Forces and potentials from energy bounds for ¹Σ⁺ and ³Σ⁺ in LiHeH₂⁵⁺ (line, R = 1.25 bohr)

Two electrons move in the continuum around fixed nuclei: He, Li, H(1) and H(2) lie on a line in that order, with spacing R, where R = 1.25. In atomic units Ĥ = h₁ + h₂ + 1/r₁₂, with h = −∇²/2 − 2/r_He − 3/r_Li − 1/r_H(1) − 1/r_H(2). Energies omit the nuclear repulsion, 1/1.25 + 3/1.25 + 6/1.25 + 2/2.5 + 3/2.5 + 2/3.75 ≈ 10.533. The point group is C∞v, of whose rotations about the z axis only multiples of 45° are used to sort the states. In each of the sectors ¹Σ⁺ (totally symmetric) and ³Σ⁺, the levels are E₀ ≤ E₁ ≤ …, with each multiplet counted once. What does an enclosure of E₀ prove about the exact state?

Bounds are rounded outwards (lower ones and ρ down, upper ones up), and the factor 2λ + 2c − s is rounded up. Relative widths come from the printed numbers.

Certified lower bounds on the levels of h include −7.336 (1σ), −4.819 (2σ), −3.772 (3σ) and −2.646 (4σ). Their sums bound the levels of Ĥ, as the repulsion is positive. Bazley's projection, 1/r₁₂ ≥ (Q r₁₂ Q)⁻¹ with Q spanned by the pairs of 45 orbitals, restores part of it:

sector | some low configurations without repulsion | Bazley's E₀ ≥ | Bazley's E₁ ≥
¹Σ⁺ | (1σ)² −14.672, 1σ 2σ −12.155, 1σ 3σ −11.108 | −13.111 | −11.195
³Σ⁺ | 1σ 2σ −12.155, 1σ 3σ −11.108, 1σ 4σ −9.982 | −11.381 | −10.446

A normalized ψ of K correlated Gaussians has λ = ⟨Ĥ⟩ and r = (Ĥ − λ)ψ. Even with half its kinetic energy, h is certified to stay above −13.2. So with T the electrons' kinetic energy and any s > 0, Ĥ + c ≥ (T + s)/2 for c = 26.4 + s/2. Given ρ ≤ E₁ and μ ≥ ⟨r|(Ĥ + c)⁻¹|r⟩, the weighted Temple inequality bounds λ − E₀ by ε = μ(ρ + c)/(ρ − λ). Where Bazley's bound on E₀ is closer, ε is the distance to that. The part χ of ψ orthogonal to the exact state lies above ρ and has ⟨χ|Ĥ − E₀|χ⟩ ≤ ε, so ‖χ‖² ≤ b = ε/(ρ − λ) and ⟨χ|T|χ⟩ ≤ τ = 2ε + (2λ + 2c − s)b. By hydrogen's inequality ⟨χ|1/r|χ⟩ ≤ ‖χ‖‖∇χ‖, its 1/r₁₂ is at most √(bτ), and its Σ1/r over both electrons twice that. For an operator A ≥ 0, √⟨A⟩ obeys the triangle inequality, so the exact mean lies between the two values (√⟨ψ|A|ψ⟩ ± √⟨χ|A|χ⟩)², once the larger is divided by 1 − b. Each step is rounded outwards, with μ covering the rounding of λ, and each ± has one more unit in its last digit for the rounding of the root before it.

¹Σ⁺ has ρ = −11.195, s = 5 and c = 28.9. Some smaller bases give:

K | λ | μ | ε | b | τ | √(T in ψ) ± √τ | exact T
32 | −12.9898 | 0.00352 | 0.0348 | 0.0194 | 0.591 | 2.681 ± 0.770 | [3.6, 12.2]
64 | −12.99107 | 0.000443 | 0.00437 | 0.00244 | 0.0742 | 2.681 ± 0.274 | [5.7, 8.8]
128 | −12.991225 | 4.06×10⁻⁵ | 0.000401 | 0.000224 | 0.00681 | 2.6812 ± 0.0827 | [6.75, 7.65]

At K = 256 (52 s), λ = −12.9912387 and μ = 4.00×10⁻⁶. Rounding up, ε = 0.0000395, b = 0.0000395/1.7962387 = 2.20×10⁻⁵, τ = 2·0.0000395 + 26.82·2.20×10⁻⁵ = 0.000670 and √(bτ) = 0.000122.

A | mean in ψ | its root ± √(bound in χ) | exact mean | relative width
T | 7.18877 | 2.6812 ± 0.0260 | [7.05, 7.33] | 3.9%
1/r₁₂ | 1.50973 | 1.2287 ± 0.0112 | [1.482, 1.538] | 3.7%
Σ1/r_He | 1.84254 | 1.3574 ± 0.0158 | [1.799, 1.886] | 4.7%
Σ1/r_Li | 5.22607 | 2.2861 ± 0.0158 | [5.15, 5.30] | 2.9%
Σ1/r_H(1) | 1.54519 | 1.2431 ± 0.0158 | [1.506, 1.585] | 5.1%
Σ1/r_H(2) | 0.78127 | 0.8839 ± 0.0158 | [0.753, 0.810] | 7.3%

³Σ⁺ has ρ = −10.446, s = 5 and c = 28.9. Some smaller bases give:

K | λ | μ | ε | b | τ | √(T in ψ) ± √τ | exact T
32 | −11.363 | 0.00543 | 0.018 | 0.0197 | 0.629 | 2.686 ± 0.795 | [3.5, 12.4]
64 | −11.3656 | 0.000800 | 0.0154 | 0.0168 | 0.536 | 2.685 ± 0.734 | [3.8, 11.9]
128 | −11.36595 | 7.54×10⁻⁵ | 0.00152 | 0.00166 | 0.0530 | 2.685 ± 0.232 | [6.0, 8.6]

At K = 256 (52 s), λ = −11.365981 and μ = 7.64×10⁻⁶. Rounding up, ε = 0.000154, b = 0.000154/0.919981 = 0.000168, τ = 2·0.000154 + 30.07·0.000168 = 0.00536 and √(bτ) = 0.000949.

A | mean in ψ | its root ± √(bound in χ) | exact mean | relative width
T | 7.20987 | 2.6851 ± 0.0734 | [6.82, 7.62] | 11%
1/r₁₂ | 0.76170 | 0.8728 ± 0.0310 | [0.70, 0.82] | 16%
Σ1/r_He | 2.87433 | 1.6954 ± 0.0437 | [2.72, 3.03] | 11%
Σ1/r_Li | 3.85243 | 1.9628 ± 0.0437 | [3.68, 4.03] | 9.1%
Σ1/r_H(1) | 1.32661 | 1.1518 ± 0.0437 | [1.22, 1.43] | 16%
Σ1/r_H(2) | 0.70497 | 0.8396 ± 0.0437 | [0.63, 0.79] | 23%

The total energy E is E₀ ∈ [λ − ε, λ] plus the centres' own [10.5333, 10.5334]. The virial theorem gives the force on a uniform stretch, −R dE/dR = E + ⟨T⟩:

state | E | E + ⟨T⟩ | dE/dR | the frame tends to
¹Σ⁺ | [−2.4580, −2.4578] | [4.5920, 4.8722] | [−3.90, −3.67] | expand
³Σ⁺ | [−0.8329, −0.8325] | [5.9871, 6.7875] | [−5.43, −4.78] | expand

The exact means are ordered (with overlapping ones in braces) as follows.
T: {³Σ⁺, ¹Σ⁺}
1/r₁₂: ³Σ⁺ < ¹Σ⁺
Σ1/r_He: ¹Σ⁺ < ³Σ⁺
Σ1/r_Li: ³Σ⁺ < ¹Σ⁺
Σ1/r_H(1): ³Σ⁺ < ¹Σ⁺
Σ1/r_H(2): {³Σ⁺, ¹Σ⁺}